Choosing moments to bound the energy of a seven-site cluster with 11 bonds in the Hubbard model

The seven sites have one orbital each, and the 11 bonds are 1–2–…–7, 1–5, 1–6, 2–6, 3–6 and 4–6. The Hamiltonian is H = −Σ tᵢⱼhᵢⱼ + U Σ nᵢ↑nᵢ↓, where hᵢⱼ = Σσ (c†ᵢσ cⱼσ + h.c.) hops along a bond. The hopping tᵢⱼ is 1.5 on 1–2, 1–5, 2–3, 3–4 and 4–5, and 1 on the other bonds, with U = 8.

E₀ is the lowest energy of this finite lattice model with five electrons. Which of 11 families of constraints raise a lower bound on it most?

Bounds are rounded outwards (lower ones down, upper ones up), and in the table of candidates, shares between 1.5% and 2% are rounded down. Unless stated otherwise, gaps and percentages come from the printed numbers.

The one-electron levels are −4.2466, −0.9271 (twice), −0.4231, 1.6697 and 2.4271 (twice), so five free electrons leave an open shell, with three in the two orbitals at −0.9271, at a total of −11.27. With the interaction, the best determinant found, with Sᶻ = 3/2, gives E₀ ≤ −7.1990, and a Lanczos vector of spin 3/2 over 735 determinants gives E₀ ≤ −8.2079. Their difference, 1.0089, serves as the correlation energy.

A ground state chosen with total Sᶻ = ½ makes the matrix ⟨A†B⟩ positive semidefinite for A, B in any list of operators, and has ⟨A†(Σnᵢ − 5)⟩ = ⟨A†(Sᶻ − ½)⟩ = 0, so the least ⟨H⟩ under these conditions is a lower bound. The first list has 1, cᵢσ, nᵢ, nᵢ↑nᵢ↓, cᵢ↑cᵢ↓, the spins Sᵢ and their adjoints. Operators that lead to an impossible sector are set to annihilate the state. Averaging over the 10 permutations of the sites that preserve H leaves 68 unknown moments, and the bound is −11.2743, which up to rounding is no better than dropping the interaction. No state has the optimal moments found. They make site 1 empty, single and double with probabilities p₀ = 0.099, p₁ = 0.901 and p₂ = 0.000, for which Cauchy–Schwarz limits √(⟨h₁₂⟩² + ⟨h₁₅⟩² + ⟨h₁₆⟩²) to √(8p₁)(√p₀ + √p₂) = 0.84, yet they have √(0.973² + 0.973² + 0.751²) = 1.57.

At site 1 the equations of motion are
  [c₁↑, H] = −1.5c₂↑ − 1.5c₅↑ − c₆↑ + 8n₁↓c₁↑,
  [n₁↓c₁↑, H] = 8n₁↓c₁↑ − 1.5(n₁↓c₂↑ − S⁻₁c₂↓ + c†₂↓c₁↑c₁↓) − 1.5(n₁↓c₅↑ − S⁻₁c₅↓ + c†₅↓c₁↑c₁↓) − (n₁↓c₆↑ − S⁻₁c₆↓ + c†₆↓c₁↑c₁↓).
They suggest some of these 11 candidates, each taken together with adjoints, spin-rotated images and i ↔ j:
- Hubbard operators: nᵢ↓cᵢ↑ on the 7 sites
- singlet pairs: cᵢ↑cⱼ↓ − cᵢ↓cⱼ↑ on the 11 bonds
- triplet pairs: cᵢ↑cⱼ↑ on the 11 bonds
- spin-dressed electrons: Sᶻᵢcⱼ↑ + S⁻ᵢcⱼ↓ on the 11 bonds
- charge-dressed electrons: nᵢcⱼ↑ on the 11 bonds
- exchange operators: Sᵢ·Sⱼ on the 11 bonds
- distant spin dressings: Sᶻᵢcₖ↑ + S⁻ᵢcₖ↓ on the 10 pairs i, k two bonds apart
- distant pair dressings: c†ₖ↓cᵢ↑cᵢ↓ on the 10 pairs i, k two bonds apart
- two-site density matrices: ρ ⪰ 0 on the 11 bonds
- three-site density matrices: ρ ⪰ 0 on the 20 connected triples
- stationarity conditions: ⟨[H, A†B]⟩ = 0, true of any eigenstate, for A and B of the form cᵢ↑ or nᵢ↓cᵢ↑

Each round tries every candidate left. The table gives the share of the remaining gap that it closes, and the best is kept. A row ends when its family is kept. We stop after six rounds. Figures for sets whose bounds aren't printed use unrounded values.

candidate | round 1 | round 2 | round 3 | round 4 | round 5 | round 6
Hubbard operators | 54% | 60%
singlet pairs | 20% | 8% | 2% | 1.9% | 1% | 0.3%
triplet pairs | 0% | 15% | 2% | <0.1% | <0.1% | 0%
spin-dressed electrons | 0% | 48% | 45%
charge-dressed electrons | 13% | 23% | 10% | 13% | 22%
exchange operators | 0% | 1.6% | 1% | 0.2% | 0.5% | 0.1%
distant spin dressings | 0% | 1% | 28% | 37%
distant pair dressings | 1.9% | 1% | 12% | 23% | 22% | 25%
two-site density matrices | 32% | 0% | 0% | 0% | 0% | 0%
three-site density matrices | 55%
stationarity conditions | 0% | 17% | 9% | 2% | 4% | 3%

round | added | moments | largest block | seconds for the kept set | E₀ ≥ | gap/correlation energy
1 | three-site density matrices | 547 | 14 | 0.4 | −9.5895 | 137%
2 | Hubbard operators | 547 | 14 | 0.4 | −8.7596 | 55%
3 | spin-dressed electrons | 577 | 23 | 0.8 | −8.5110 | 30%
4 | distant spin dressings | 701 | 34 | 1.5 | −8.4002 | 19%
5 | charge-dressed electrons | 816 | 46 | 2.0 | −8.3584 | 15%
6 | distant pair dressings | 990 | 57 | 4.0 | −8.3213 | 11%

The spin-dressed electrons work together with the three-site density matrices: they raise the bound by under 0.001 in round 1, but by 0.666 in round 2. Once the three-site density matrices are in, the gain from two-site density matrices falls from 0.973 to under 0.001. Leaving one family out of the final set multiplies its gap by 1.38 (three-site density matrices), 4.9 (Hubbard operators), 2.9 (spin-dressed electrons), 1.74 (distant spin dressings), 1.33 (charge-dressed electrons) and 1.33 (distant pair dressings).

Here are some uncertified moments of the optima found, beside the symmetry-averaged trial state's.

moment | round 1 | round 2 | round 6 | trial state
⟨n₁⟩ | 0.699 | 0.722 | 0.706 | 0.699
⟨n₆⟩ | 0.655 | 0.577 | 0.577 | 0.585
⟨n₇⟩ | 0.852 | 0.813 | 0.894 | 0.922
⟨n₁↑n₁↓⟩ | 0.020 | 0.025 | 0.025 | 0.027
⟨n₆↑n₆↓⟩ | 0.019 | 0.025 | 0.027 | 0.030
⟨n₇↑n₇↓⟩ | 0.003 | 0.002 | 0.003 | 0.004
⟨h₁₂⟩ | 0.830 | 0.796 | 0.767 | 0.765
⟨h₁₆⟩ | 0.743 | 0.679 | 0.647 | 0.656
⟨h₆₇⟩ | 0.638 | 0.599 | 0.585 | 0.548
⟨S₁·S₂⟩ | −0.098 | −0.083 | −0.072 | −0.047
⟨S₁·S₆⟩ | −0.128 | −0.123 | −0.083 | −0.088
⟨S₆·S₇⟩ | −0.119 | −0.071 | −0.053 | −0.067

The mean occupations per one-electron orbital, each rounded on its own, are:

level | round 1 | round 2 | round 6 | trial state
−4.2466 | 1.990 | 1.855 | 1.827 | 1.836
−0.9271 | 0.998 | 1.074 | 1.005 | 0.989
−0.4231 | 0.949 | 0.869 | 0.950 | 0.959
1.6697 | 0.044 | 0.053 | 0.090 | 0.109
2.4271 | 0.011 | 0.038 | 0.061 | 0.059

With the multipliers checked in interval arithmetic, the families kept give −8.3213 ≤ E₀ ≤ −8.2079. For other values of U, here is the bracket with the first list and Hubbard operators, and the share of it that one more family closes.

U | −8 | −2 | 1 | 2 | 4 | 16
E₀ ≤ | −22.571 | −13.549 | −10.316 | −9.837 | −9.129 | −7.350
E₀ ≥ | −24.224 | −14.042 | −10.662 | −10.414 | −10.075 | −9.132
singlet pairs | 0% | 0% | 1% | 3% | 1% | 1%
triplet pairs | 0% | 0% | 0% | 0% | 0% | 0%
spin-dressed electrons | 15% | 23% | 57% | 77% | 74% | 66%
charge-dressed electrons | 32% | 34% | 14% | 23% | 25% | 30%
exchange operators | 0% | 0% | 0% | 0% | 0% | 0%
distant spin dressings | 12% | 27% | 50% | 62% | 60% | 44%
distant pair dressings | 14% | 30% | 13% | 15% | 15% | 8%
two-site density matrices | 12% | 6% | 8% | 15% | 18% | 24%
three-site density matrices | 50% | 43% | 26% | 45% | 56% | 65%
stationarity conditions | 4% | 5% | 4% | 8% | 5% | 3%